Quantum free energy of scalar vibrations on a three-dimensional net with coordination 4, 5 and 6 at T = 1/2

The infinite net has sites A, B, C and D in each cell (r₁,r₂,r₃). The bonds are A–B, A–C, A–C(0,1,0), A–C(0,0,−1), A–C(0,1,−1), B–C(1,0,0), B–D, B–D(0,1,0), B–D(0,0,−1), C–D and their translates, where a bare letter means cell 0. Each site has one displacement u, with mass 1. Bonds have energy ½κ(u − u′)², with κ = 1 on every bond. With ħ and Boltzmann's constant 1, bound W, the excess of the quantum over the classical free energy per mode.

Bounds are rounded outwards (lower ones down, upper ones up), and the gaps between them come from the printed numbers.

W is the mean of g = T ln(sinh y/y), y = √x, over the eigenvalues x = ω² of D, the matrix of force constants. As a sum of T ln(1 + x/ν²) over Matsubara frequencies ν, g(x) has derivatives of alternating sign. The absolute entries of D map the site weights (6, 4, 7, 3) to (62, 42, 73, 31), at most 21/2 times as much, so x ≤ 21/2.

Summing the squares in a row of Dᵏ gives the diagonal of D²ᵏ.
At A, D²: 5² + 5×1² = 30; D⁴: 30² + 4×11² + 10² + 7×2² + 10×1² = 1522; D⁶: 204² + 3×104² + 103² + 87² + 4×32² + 3×29² + 9×16² + 15² + 2×5² + 2×4² + 11×3² + 3×2² + 19×1² = 101602.
At B, D²: 5² + 5×1² = 30; D⁴: 30² + 11² + 10² + 3×9² + 3×2² + 12×1² = 1388; D⁶: 198² + 101² + 87² + 3×70² + 3×31² + 5×16² + 15² + 6×14² + 2×5² + 2×4² + 7×3² + 11×2² + 11×1² = 77438.
At C, D²: 6² + 6×1² = 42; D⁴: 42² + 5×11² + 10² + 7×2² + 9×1² = 2506; D⁶: 317² + 3×104² + 103² + 101² + 88² + 4×34² + 3×31² + 4×17² + 2×16² + 3×15² + 2×5² + 2×4² + 14×3² + 9×2² + 9×1² = 171594.
At D, D²: 4² + 4×1² = 20; D⁴: 20² + 10² + 3×9² + 3×2² + 11×1² = 766; D⁶: 117² + 88² + 3×70² + 3×29² + 5×15² + 6×13² + 2×5² + 2×4² + 4×3² + 5×2² + 19×1² = 40952.

For k = 0, 1, …, the moments mₖ = ⟨xᵏ⟩ begin 1, 5, 61/2, 209, 3091/2, 24115/2, 195793/2, 819866. The means of (21/2 − x)xᵏ begin 11/2, 22, 445/4, 649, 16681/4, 114829/4.

A Gauss, Radau or Lobatto rule replaces the spectrum by a few weighted nodes with the same moments up to order K, fixing none, one or both ends of x's range as nodes. The others are the roots of a polynomial that is orthogonal under the weight which vanishes at those ends. The rule integrates a Hermite interpolant of g, whose remainder has one sign, so rules with a node at 0 give lower bounds and the others upper bounds.
K = 1: Lobatto gives (11/21) g(0) + (10/21) g(21/2), so W ≥ 0.326.
   Gauss gives g(5), so W ≤ 0.364.
K = 2: Radau gives (11/61) g(0) + (50/61) g(61/10), so W ≥ 0.3546.
   Radau gives (11/13) g(4) + (2/13) g(21/2) ≈ 0.251824 + 0.105385, so W ≤ 0.3573.
K = 3: Lobatto gives (341/3115) g(0) + 0.79927 g(445/88) + (306/3353) g(21/2) ≈ 0 + 0.29334 + 0.06251, so W ≥ 0.35585.
   Gauss, from the roots of 22x² − 226x + 459, gives 0.5290238 g(2.787195) + 0.470976 g(7.48553) ≈ 0.113134 + 0.243053, so W ≤ 0.35619.
K = 4: Radau, from the roots of 153x² − 1804x + 4609, gives (511/9218) g(0) + 0.604384 g(3.74325) + 0.340181 g(8.04760) ≈ 0 + 0.169389 + 0.186683, so W ≥ 0.356072.
   Radau, from the roots of 682x² − 5984x + 10141, gives 0.397171 g(2.29494) + 0.557406 g(6.47925) + 0.045423 g(21/2) ≈ 0.070870 + 0.254126 + 0.031115, so W ≤ 0.356111.
K = 5: Lobatto, from the roots of 10141x² − 104236x + 227943, gives 0.03705 g(0) + 0.49437611 g(3.1555514) + 0.43828382 g(7.1231194) + 0.03028789 g(21/2) ≈ 0 + 0.11855016 + 0.21679257 + 0.02074723, so W ≥ 0.356089.
   Gauss, from the roots of 511x³ − 7942x² + 35085x − 39993, gives 0.2574436 g(1.76495) + 0.5327838 g(5.12540) + 0.2097726 g(8.65172) ≈ 0.035858 + 0.197881 + 0.122357, so W ≤ 0.356096.

Gaps are relative to the last row's midpoint, W ≈ 0.356.
K | W ≥ | W ≤ | gap/W
6 | 0.35609314 | 0.35609396 | 0.00023%
7 | 0.35609348 | 0.35609362 | 3.9×10⁻⁵%
These rules and 16 exact moments took 0.1 s. The Wigner–Kirkwood series begins 5/12 − 61/720 + 209/5670 − 3091/151200 ≈ 0.3484. At K = 6, knowing only x ≤ 21 gives W ≤ 0.35609458, and having no ceiling W ≤ 0.35609565, which multiply the gap by 1.8 and 3.1.

Doubling the mass of every C changes the moments to 1, 17/4, 89/4, 1045/8, 3289/4, …, and K = 7 then gives 0.30823037 ≤ W′ ≤ 0.30823044. The reduced isotopic partition-function ratio r per C has ln r = 4(W − W′)/T, so 0.3829043 ≤ ln r ≤ 0.3829060, where Bigeleisen and Mayer's first-order formula gives 0.500.